Ising model on the spinel cation lattice: how to share the energy among clusters

The infinite spinel cation lattice has sites (1,1,−3), (3,−1,−1) of type A and (0,0,0), (2,2,0), (2,0,2), (0,2,2) of type B, repeated with periods (4,4,0), (4,0,4) and (0,4,4), with metric R² = x² + y² + z². Each site has a spin σ = ±1, and H = Σ J σᵢσⱼ − Σ h σᵢ, counting each pair once, with couplings labelled by symmetry class.

class | R² | example | pairs per site
1 | 8 | (0,0,0) to (2,2,0), B–B | 2
2 | 11 | (−3,1,1) to (0,0,0), A–B | 4
3 | 12 | (−1,3,−1) to (−3,1,1), A–A | 2/3

Bound the ground-state energy per site, E₀, for (J₁, J₂, J₃, h) = (12, 5, 1, 5), (5, −1, 1, 3) and (5, −3, 2, 7).

With spatial averages M = ⟨σ⟩ and C = ⟨σᵢσⱼ⟩, the energy per site is E = 2J₁C₁ + 4J₂C₂ + (2/3)J₃C₃ − (1/3)hM_A − (2/3)hM_B. If a cluster's energy ε averages to E over its symmetry images, then E₀ ≥ min ε. Equal shares divide each coefficient by the number of such terms in the cluster. Optimized shares, from a linear program, move weight between terms that are congruent under the lattice's symmetries. Consistent marginals also allow differences of congruent products that are not in H, which average to zero too. Every bound is checked exactly on all states. The clusters need not be nested, and a site's letter also stands for its value.

sites | cluster | terms in M_A, M_B, C₁, C₂, C₃ | states up to symmetry
5 | a (1,1,−3), b (3,−1,−1), c (−1,3,−1), d (0,0,0), e (2,2,0) | 3, 2, 1, 6, 2 | 18
8 | a (−2,0,−2), b (−4,2,−2), c (−1,3,−1), d (0,0,0), e (−4,4,0), f (−3,1,1), g (0,2,2), k (−2,4,2) | 2, 6, 6, 12, 1 | 42
10 | a (1,1,−3), b (3,−1,−1), c (−1,3,−1), d (0,0,0), e (2,2,0), f (1,−3,1), g (−3,1,1), k (2,0,2), l (0,2,2), m (−1,−1,3) | 6, 4, 6, 15, 6 | 240
14 | a (1,1,−3), b (3,−1,−1), c (−1,3,−1), d (0,0,0), e (2,2,0), f (1,−3,1), g (−3,1,1), k (5,1,1), l (1,5,1), m (2,0,2), o (0,2,2), p (−1,−1,3), r (3,3,3), s (1,1,5) | 10, 4, 6, 24, 12 | 996

The 5-site cluster can be checked by hand. The table below lists its states up to symmetry, with their sums of the terms in M_A, M_B, C₁, C₂, C₃, and their energies.
For (12, 5, 1, 5), equal shares for (M_A, M_B, C₁, C₂, C₃) are (−5/9, −5/3, 24, 10/3, 1/3), which gives ε₁ ≥ −227/9. Adding (1/18)(b + c) − (1/9)a, which averages to 0, gives ε₁′ ≥ −25.
For (5, −1, 1, 3), equal shares are (−1/3, −1, 10, −2/3, 1/3), which gives ε₂ ≥ −11. Adding (1/12)(b + c) − (1/6)a, which averages to 0, gives ε₂′ ≥ −32/3.
For (5, −3, 2, 7), equal shares are (−7/9, −7/3, 10, −2, 2/3), which gives ε₃ ≥ −109/9. Adding (7/36)(b + c) − (7/18)a, which averages to 0, gives ε₃′ ≥ −34/3.

abcde | sums of its terms | 9ε₁ | 3ε₁′ | 3ε₂ | 6ε₂′ | 9ε₃ | 6ε₃′
+++++ | 3, 2, 1, 6, 2 | 357 | 119 | 11 | 22 | −69 | −46
++++− | 3, 0, −1, 0, 2 | −225 | −75 | −31 | −62 | −99 | −66
+++−− | 3, −2, 1, −6, 2 | 57 | 19 | 47 | 94 | 231 | 154
++−++ | 1, 2, 1, 2, 0 | 241 | 80 | 19 | 37 | 5 | 1
++−+− | 1, 0, −1, 0, 0 | −221 | −74 | −31 | −63 | −97 | −67
++−−− | 1, −2, 1, −2, 0 | 181 | 60 | 39 | 77 | 161 | 105
+−−++ | −1, 2, 1, −2, −2 | 125 | 41 | 27 | 52 | 79 | 48
+−−+− | −1, 0, −1, 0, −2 | −217 | −73 | −31 | −64 | −95 | −68
+−−−− | −1, −2, 1, 2, −2 | 305 | 101 | 31 | 60 | 91 | 56
−++++ | 1, 2, 1, 2, −2 | 235 | 79 | 17 | 36 | −7 | 0
−+++− | 1, 0, −1, 0, −2 | −227 | −75 | −33 | −64 | −109 | −68
−++−− | 1, −2, 1, −2, −2 | 175 | 59 | 37 | 76 | 149 | 104
−+−++ | −1, 2, 1, −2, 0 | 131 | 44 | 29 | 59 | 91 | 63
−+−+− | −1, 0, −1, 0, 0 | −211 | −70 | −29 | −57 | −83 | −53
−+−−− | −1, −2, 1, 2, 0 | 311 | 104 | 33 | 67 | 103 | 71
−−−++ | −3, 2, 1, −6, 2 | 27 | 9 | 41 | 82 | 189 | 126
−−−+− | −3, 0, −1, 0, 2 | −195 | −65 | −25 | −50 | −57 | −38
−−−−− | −3, −2, 1, 6, 2 | 447 | 149 | 29 | 58 | 57 | 38

For (12, 5, 1, 5), take σ = −1 only where 5x − 3y + z ≡ 0, 1, 4, 7, 8, 16 mod 24 (18-site cell). Its moments (M_A, M_B, C₁, C₂, C₃) are (1/3, 0, −1/3, −2/9, 1/3), so E₀ ≤ −115/9. The table gives a lowest state of each cluster under equal shares, and its lower bounds. Gaps, in brackets, are relative to the ordering energy (a uniformly random configuration’s energy minus this one’s), 115/9. Consistent marginals gain nothing over optimized shares on these clusters. An entry “same” repeats the bound to its left.

sites | lowest state | equal | optimized
5 | −+++− | −227/9 (97%) | −25 (96%)
8 | +−+−+++− | −25 (96%) | same
10 | +++−−++++− | −140/9 (22%) | −130/9 (13%)
14 | +++−−++++++−−− | −136/9 (18%) | −130/9 (13%)

So −130/9 ≤ E₀ ≤ −115/9. On 5 sites equal shares pick −+++−, which, averaged over the cluster's symmetries, gives ⟨a⟩ = −1 but ⟨b⟩ = 1, although these are congruent.

For (5, −1, 1, 3), take σ = −1 only at (3,−1,−1), (−2,−2,0), (0,0,0), (4,−2,2), (2,0,2), (−1,−1,3), (−2,2,4), (0,4,4), (0,−2,6), (−2,0,6), with periods (8,0,0), (0,8,0), (4,4,8) (24-site cell). Its moments are (1/2, 0, −1/3, 1/6, 0), so E₀ ≤ −9/2. Gaps, in brackets, are relative to the ordering energy, 9/2.

sites | lowest state | equal | optimized | marginals
5 | −+++− | −11 (144%) | −32/3 (137%) | same
8 | +−+−+−+− | −32/3 (137%) | same | same
10 | +++++++−−− | −46/9 (14%) | −125/27 (2.9%) | −9/2
14 | +++++++++−−−−− | −218/45 (7.7%) | −125/27 (2.9%) | −9/2

So E₀ = −9/2. On 10 sites optimized shares still allow +++++++−−− (1/3), +++++−−−−+ (1/6), ++−−++++−− (1/6) and ++−−+−−+−+ (1/3), which give ⟨abdg⟩ = 2/9 but ⟨abdm⟩ = −2/9.

For (5, −3, 2, 7), take σ = −1 only where x + y − z ≡ 4 mod 8 (6-site cell). Its moments are (1, 1/2, 0, 1/2, 1), so E₀ ≤ −28/3. Gaps, in brackets, are relative to the ordering energy, 28/3. Consistent marginals gain nothing over optimized shares on these clusters.

sites | lowest state | equal | optimized
5 | −+++− | −109/9 (30%) | −34/3 (21%)
8 | +−+−+−+− | −34/3 (21%) | same
10 | ++++++−+−+ | −479/45 (14%) | −28/3
14 | ++++++++++−+++ | −28/3 | same

So E₀ = −28/3.

The linear programs for the two largest clusters took 0.1 s on 10 sites and 0.3 s on 14 sites.